A lower bound worked in full for H₂AlSiH₂, (3e, 4o)

The model geometry is Cs, with these bond lengths in Å: Al–Si 2.44; Al–H1 1.59; Al–H2 1.59; Si–H3, Si–H4 1.50. Angles: H1–Al–Si 122°, H2–Al–Si 120°, H3–Si–Al 116°. Dihedrals: H1–Al–Si–H3 −64°, H2–Al–Si–H3 116°. H is the Coulomb Hamiltonian of 3 electrons in the 4 natural orbitals of a ²A′ CASSCF/def2-SVP solution, with 14 inner orbitals (11 a′, 3 a″) kept full.

Orbitals (Cs labels; main atomic weights; outer means beyond the valence shells):
1 (a′): σ(Al–Si); Si 3p 38%, Al 3p 25%, Si 3s 19%
2 (a′): on Si; Si 3p 85%, Si 3s 9%
3 (a″): partly outer
4 (a′): σ*(Al–Si); Al 3s 23%, Al 3p 21%, Si 3p 19%, non-valence 14%

With E_pq = Σ_σ a†_pσ a_qσ, and leaving out the constant energy of the nuclei and inner orbitals, H = Σ h_pq E_pq + ½ Σ (pq|rs)(E_pq E_rs − δ_qr E_ps). The integrals below, rounded to whole millihartrees (mEh), define this finite model, whose lower bounds say nothing about the continuum. Those not related to them by permutation symmetry are zero.
h₁₁ = −1198, h₂₂ = −897, h₃₃ = −755, h₄₄ = −656, h₁₂ = −19, h₁₄ = −62, h₂₄ = −12
(11|11) = 451, (22|22) = 378, (33|33) = 374, (44|44) = 428, (11|22) = 306, (11|33) = 389, (11|44) = 422, (22|33) = 284, (22|44) = 291, (33|44) = 371
(12|12) = 31, (13|13) = 75, (14|14) = 86, (23|23) = 9, (24|24) = 16, (34|34) = 33
(11|12) = −11, (11|14) = 15, (11|24) = 10, (12|14) = 10, (12|22) = 30, (12|24) = 11, (12|33) = −8, (12|44) = −19, (13|23) = −3, (13|34) = −2, (14|22) = 52, (14|24) = −15, (14|33) = 9, (14|44) = 3, (22|24) = 4, (23|34) = 5, (24|33) = 9, (24|44) = 4

Enclose its lowest doublet energy E by a trial state and a certificate short enough to check.

Energy bounds are rounded outwards (lower ones down, upper ones up), and floors on eigenvalues and the certificate's constant are rounded down. Gaps come from the printed energies.

The determinant Φ with occupations |2100⟩ has E₀ = 2h₁₁ + h₂₂ + (11|11) + 2(11|22) − (12|12) = −2261. These orthogonal functions have its spin:
E₃₁²Φ/2, with coupling to Φ (13|13) = 75, lies −2h₁₁ + 2h₃₃ − (11|11) + (33|33) − 2(11|22) + 2(22|33) + (12|12) − (23|23) = 787 above it
E₄₁²Φ/2, with coupling to Φ (14|14) = 86, lies −2h₁₁ + 2h₄₄ − (11|11) + (44|44) − 2(11|22) + 2(22|44) + (12|12) − (24|24) = 1046 above it
E₄₁E₄₂Φ, with coupling to Φ (14|24) = −15
E₄₂E₂₁Φ, with squared norm 2 and coupling to Φ h₁₄ + (11|14) + (12|24) + (14|22) = 16
On Φ and these, H − E₀ has the lower triangle [0; 75, 787; 86, 33, 1046; −15, 0, 42, 937; 16, −2, −29, −6, 973]. The coefficients 1, −0.09, −0.08, 0.02, −0.02 give E ≤ −2261 − 14.4213/1.0157 ≤ −2275.19. Full CI, which is numerically exact, gives E ≤ −2275.493, so the correlation energy E₀ − E is 14.493 mEh.

On 3 electrons, H is a sum over pairs of K = (h + h′)/2 + v, where h and h′ act on the pair's two electrons and v is their repulsion. A doublet has on average 1.5 singlet and 1.5 triplet pairs. Each costs at least K's lowest eigenvalue for its spin (the D condition). The normalized pair 11 has 2×(−1198)/2 + 451 = −747.0, and 12 has (−1198 − 897)/2 + 306 ± 31. Here are K's blocks, as rounded lower triangles, each with a floor on its eigenvalues that was proved by exact elimination.
Singlet 11, 12, 14, 22, 24, 33, 44: [−747.0; −29.0, −710.5; −22.6, 14.0, −419.0; 31.0, 29.0, 15.6, −519.0; 14.1, 32.0, −43.5, −2.8, −469.5; 75.0, −4.2, −2.8, 9.0, 7.1, −381.0; 86.0, −21.2, −39.6, 16.0, −2.8, 33.0, −228.0] ≥ −788.4
Singlet 13, 23, 34: [−512.5; −20.5, −533.0; −24.0, 8.0, −301.5] ≥ −545.9
Triplet 12, 14, 24: [−772.5; −6.0, −591.0; −10.0, −13.5, −501.5] ≥ −773.2
Triplet 13, 23, 34: [−662.5; −14.5, −551.0; 20.0, 2.0, −367.5] ≥ −665.8
So E ≥ −1.5×788.4 − 1.5×773.2 = −2342.4, a gap of 462% of the correlation energy.

Holes give the Q condition. The full shell has the Fock elements F₁₁ = −1198 + 451 + 2×306 − 31 + 2×389 − 75 + 2×422 − 86 = 1295, F₂₂ = −897 + 378 + 2×306 − 31 + 2×284 − 9 + 2×291 − 16 = 1187, F₃₃ = −755 + 374 + 2×389 − 75 + 2×284 − 9 + 2×371 − 33 = 1590, F₄₄ = −656 + 428 + 2×422 − 86 + 2×291 − 16 + 2×371 − 33 = 1805, F₁₂ = −36, F₁₄ = 69 and F₂₄ = 19, and the energy tr(h + F) = 2371. Its 5 holes have −F for h and the same repulsion, and form 4 singlet and 6 triplet pairs.
Singlet 11, 12, 14, 22, 24, 33, 44: [−196.5; −2.8, −283.5; −3.2, 15.3, −267.0; 31.0, 55.2, 15.6, −215.5; 14.1, 45.8, −25.0, −1.1, −441.0; 75.0, −4.2, −2.8, 9.0, 7.1, −421.0; 86.0, −21.2, −20.2, 16.0, −1.1, 33.0, −474.5] ≥ −504.7
Singlet 13, 23, 34: [−257.3; −2.0, −401.3; −10.3, 9.3, −444.8] ≥ −447.3
Triplet 12, 14, 24: [−345.5; −4.8, −439.0; −23.8, 5.0, −473.0] ≥ −477.8
Triplet 13, 23, 34: [−407.3; 4.0, −419.3; 6.3, 0.8, −510.8] ≥ −511.2
So E ≥ 2371 − 4×504.7 − 6×511.2 = −2715.0, a gap of 3033%.

Subtracting squares first does better. Let γ_pq = ⟨E_pq⟩ and Γ_pq,rs = Σ_στ ⟨a†_pσ a†_qτ a_sτ a_rσ⟩ = Γ_qp,sr = Γ_rs,pq in a real state, so that ⟨H⟩ = Σ h_pq γ_pq + ½ Σ (pr|qs) Γ_pq,rs. ‖B‖² is ⟨B†B⟩ summed over any spin components, P†_pq = a†_p↑a†_q↓ + a†_q↑a†_p↓ (one term if p = q), and σ_pq = a†_p σ a_q with Pauli's matrices.
s₁ = ‖P†₂₂ + 0.56P†₁₂ + 0.49P†₁₁ + 0.06P†₂₄‖² = 1.8745 − 0.5537γ₁₁ − 1.3172γ₂₂ − 0.0036γ₄₄ − 1.6688γ₁₂ − 0.0672γ₁₄ − 0.12γ₂₄ + 0.12005Γ₁₁,₁₁ + 0.3136Γ₁₂,₁₂ + 0.3136Γ₁₂,₂₁ + 0.5Γ₂₂,₂₂ + 0.0036Γ₂₄,₂₄ + 0.0036Γ₂₄,₄₂ + 0.5488Γ₁₁,₁₂ + 0.49Γ₁₁,₂₂ + 0.0588Γ₁₁,₂₄ + 1.12Γ₁₂,₂₂ + 0.0672Γ₁₂,₂₄ + 0.0672Γ₁₂,₄₂ + 0.12Γ₂₂,₂₄
s₂ = ‖σ₁₁ + 0.29σ₁₄ − 0.03σ₄₁‖² = 3.0027γ₁₁ + 0.2523γ₄₄ + 1.74γ₁₄ − 3Γ₁₁,₁₁ − 0.17Γ₁₄,₁₄ − 0.085Γ₁₄,₄₁ − 1.56Γ₁₁,₁₄ + 0.0522Γ₁₁,₄₄
s₃ = ‖P†₁₁ − 0.18P†₁₂ + 0.1P†₃₃ + 0.09P†₄₄‖² = 1.0829 − 1.0324γ₁₁ − 0.0324γ₂₂ − 0.01γ₃₃ − 0.0081γ₄₄ + 0.36γ₁₂ + 0.5Γ₁₁,₁₁ + 0.0324Γ₁₂,₁₂ + 0.0324Γ₁₂,₂₁ + 0.005Γ₃₃,₃₃ + 0.00405Γ₄₄,₄₄ − 0.36Γ₁₁,₁₂ + 0.1Γ₁₁,₃₃ + 0.09Γ₁₁,₄₄ − 0.036Γ₁₂,₃₃ − 0.0324Γ₁₂,₄₄ + 0.009Γ₃₃,₄₄
s₄ = ‖σ₁₃ − 0.1σ₃₁‖² = 0.03γ₁₁ + 3γ₃₃ − 2.02Γ₁₃,₁₃ − 1.01Γ₁₃,₃₁ + 0.6Γ₁₁,₃₃
s₅ = ‖P†₁₁ + 0.09P†₃₃ + 0.08P†₄₄ + 0.03P†₂₄‖² = 1.0163 − γ₁₁ − 0.0009γ₂₂ − 0.0081γ₃₃ − 0.0073γ₄₄ − 0.0048γ₂₄ + 0.5Γ₁₁,₁₁ + 0.0009Γ₂₄,₂₄ + 0.0009Γ₂₄,₄₂ + 0.00405Γ₃₃,₃₃ + 0.0032Γ₄₄,₄₄ + 0.06Γ₁₁,₂₄ + 0.09Γ₁₁,₃₃ + 0.08Γ₁₁,₄₄ + 0.0054Γ₂₄,₃₃ + 0.0048Γ₂₄,₄₄ + 0.0072Γ₃₃,₄₄
s₆ = ‖σ₁₄ − 0.08σ₄₁ − 0.06σ₂₂ + 0.04σ₄₂‖² = 0.0192γ₁₁ + 0.0156γ₂₂ + 3γ₄₄ − 0.0192γ₁₂ − 2.0128Γ₁₄,₁₄ − 1.0064Γ₁₄,₄₁ − 0.0108Γ₂₂,₂₂ − 0.0032Γ₂₄,₂₄ − 0.0016Γ₂₄,₄₂ + 0.48Γ₁₁,₄₄ + 0.2208Γ₁₂,₂₄ + 0.1104Γ₁₂,₄₂ − 0.24Γ₁₂,₄₄ + 0.0128Γ₁₄,₂₄ + 0.0064Γ₁₄,₄₂ + 0.0144Γ₂₂,₂₄
s₇ = ‖σ₁₁ − 0.21σ₂₄‖² = 3γ₁₁ + 0.1323γ₄₄ − 3Γ₁₁,₁₁ − 0.0882Γ₂₄,₂₄ − 0.0441Γ₂₄,₄₂ + 0.42Γ₁₂,₁₄ + 0.84Γ₁₂,₄₁

In ⟨H⟩ − 55s₁ − 35.6s₂ − 133s₃ − 47.4s₄ − 282s₅ − 81.8s₆ − 17.2s₇, these coefficients change:
constant: −1.8745×55 − 1.0829×133 − 1.0163×282 ≥ −533.72
γ₁₁: −1198 + 0.5537×55 − 3.0027×35.6 + 1.0324×133 − 0.03×47.4 + 282 − 0.0192×81.8 − 3×17.2 ≈ −909.73
γ₂₂: −897 + 1.3172×55 + 0.0324×133 + 0.0009×282 − 0.0156×81.8 ≈ −821.27
γ₃₃: −755 + 0.01×133 − 3×47.4 + 0.0081×282 ≈ −893.59
γ₄₄: −656 + 0.0036×55 − 0.2523×35.6 + 0.0081×133 + 0.0073×282 − 3×81.8 − 0.1323×17.2 ≈ −909.32
γ₁₂: −38 + 1.6688×55 − 0.36×133 + 0.0192×81.8 ≈ 7.47
γ₁₄: −124 + 0.0672×55 − 1.74×35.6 ≈ −182.25
γ₂₄: −24 + 0.12×55 + 0.0048×282 ≈ −16.05
Γ₁₁,₁₁: 225.5 − 0.12005×55 + 3×35.6 − 0.5×133 − 0.5×282 + 3×17.2 ≈ 169.8
Γ₁₂,₁₂: 306 − 0.3136×55 − 0.0324×133 ≈ 284.44
Γ₁₂,₂₁: 31 − 0.3136×55 − 0.0324×133 ≈ 9.44
Γ₁₃,₁₃: 389 + 2.02×47.4 ≈ 484.75
Γ₁₃,₃₁: 75 + 1.01×47.4 ≈ 122.87
Γ₁₄,₁₄: 422 + 0.17×35.6 + 2.0128×81.8 ≈ 592.7
Γ₁₄,₄₁: 86 + 0.085×35.6 + 1.0064×81.8 ≈ 171.35
Γ₂₂,₂₂: 189 − 0.5×55 + 0.0108×81.8 ≈ 162.38
Γ₂₄,₂₄: 291 − 0.0036×55 − 0.0009×282 + 0.0032×81.8 + 0.0882×17.2 ≈ 292.33
Γ₂₄,₄₂: 16 − 0.0036×55 − 0.0009×282 + 0.0016×81.8 + 0.0441×17.2 ≈ 16.44
Γ₃₃,₃₃: 187 − 0.005×133 − 0.00405×282 ≈ 185.19
Γ₄₄,₄₄: 214 − 0.00405×133 − 0.0032×282 ≈ 212.56
Γ₁₁,₁₂: −22 − 0.5488×55 + 0.36×133 ≈ −4.3
Γ₁₁,₁₄: 30 + 1.56×35.6 ≈ 85.54
Γ₁₁,₂₂: 31 − 0.49×55 = 4.05
Γ₁₁,₂₄: 20 − 0.0588×55 − 0.06×282 ≈ −0.15
Γ₁₁,₃₃: 75 − 0.1×133 − 0.6×47.4 − 0.09×282 = 7.88
Γ₁₁,₄₄: 86 − 0.0522×35.6 − 0.09×133 − 0.08×282 − 0.48×81.8 ≈ 10.35
Γ₁₂,₁₄: 20 − 0.42×17.2 ≈ 12.78
Γ₁₂,₂₂: 60 − 1.12×55 = −1.6
Γ₁₂,₂₄: 22 − 0.0672×55 − 0.2208×81.8 ≈ 0.24
Γ₁₂,₃₃: −6 + 0.036×133 ≈ −1.21
Γ₁₂,₄₁: 20 − 0.84×17.2 ≈ 5.55
Γ₁₂,₄₂: 104 − 0.0672×55 − 0.1104×81.8 ≈ 91.27
Γ₁₂,₄₄: −30 + 0.0324×133 + 0.24×81.8 ≈ −6.06
Γ₁₄,₂₄: −38 − 0.0128×81.8 ≈ −39.05
Γ₁₄,₄₂: −30 − 0.0064×81.8 ≈ −30.52
Γ₂₂,₂₄: 8 − 0.12×55 − 0.0144×81.8 ≈ 0.22
Γ₂₄,₃₃: 10 − 0.0054×282 ≈ 8.48
Γ₂₄,₄₄: 8 − 0.0048×282 ≈ 6.65
Γ₃₃,₄₄: 33 − 0.009×133 − 0.0072×282 ≈ 29.77
Sharing each, unrounded, among its equal moments gives new integrals, and a new K.
Singlet 11, 12, 14, 22, 24, 33, 44: [−570.13; −0.40, −571.61; −3.95, 5.15, −145.48; 4.05, 1.51, 15.56, −496.50; −0.11, 0.20, −32.92, −5.52, −556.53; 7.88, −0.86, −2.83, 9.00, 5.99, −523.20; 10.35, −4.28, −60.19, 16.00, −0.97, 29.77, −484.21] ≥ −571.92
Singlet 13, 23, 34: [−294.03; −9.13, −564.43; −38.56, 9.99, −497.45] ≥ −565.94
Triplet 12, 14, 24: [−590.50; −0.40, −488.18; 0.05, −2.39, −589.41] ≥ −590.51
Triplet 13, 23, 34: [−539.78; −3.13, −582.43; 34.56, 0.01, −563.45] ≥ −588.70
So E ≥ −533.72 − 1.5×571.92 − 1.5×590.51 ≥ −2277.37, a gap of 13%, and with the short trial state −2277.37 ≤ E ≤ −2275.19.

What each square buys, with the weights optimized afresh each time:
square | E ≥ with those up to it | E ≥ with all but it
s₁ | −2324.8 | −2287.3
s₂ | −2298.7 | −2284.6
s₃ | −2288.7 | −2291.2
s₄ | −2284.0 | −2279.9
s₅ | −2281.9 | −2282.2
s₆ | −2279.3 | −2280.1
s₇ | −2277.3 | −2279.3

A semidefinite program over all squares of aa, a†a† and a†a (DQG) certifies −2276.220 (a gap of 5.0%, in 0.02 s). Adding T1 and T2′, the sums of two squares of cubic operators whose three-electron terms cancel, gives −2275.494 (exact but for rounding).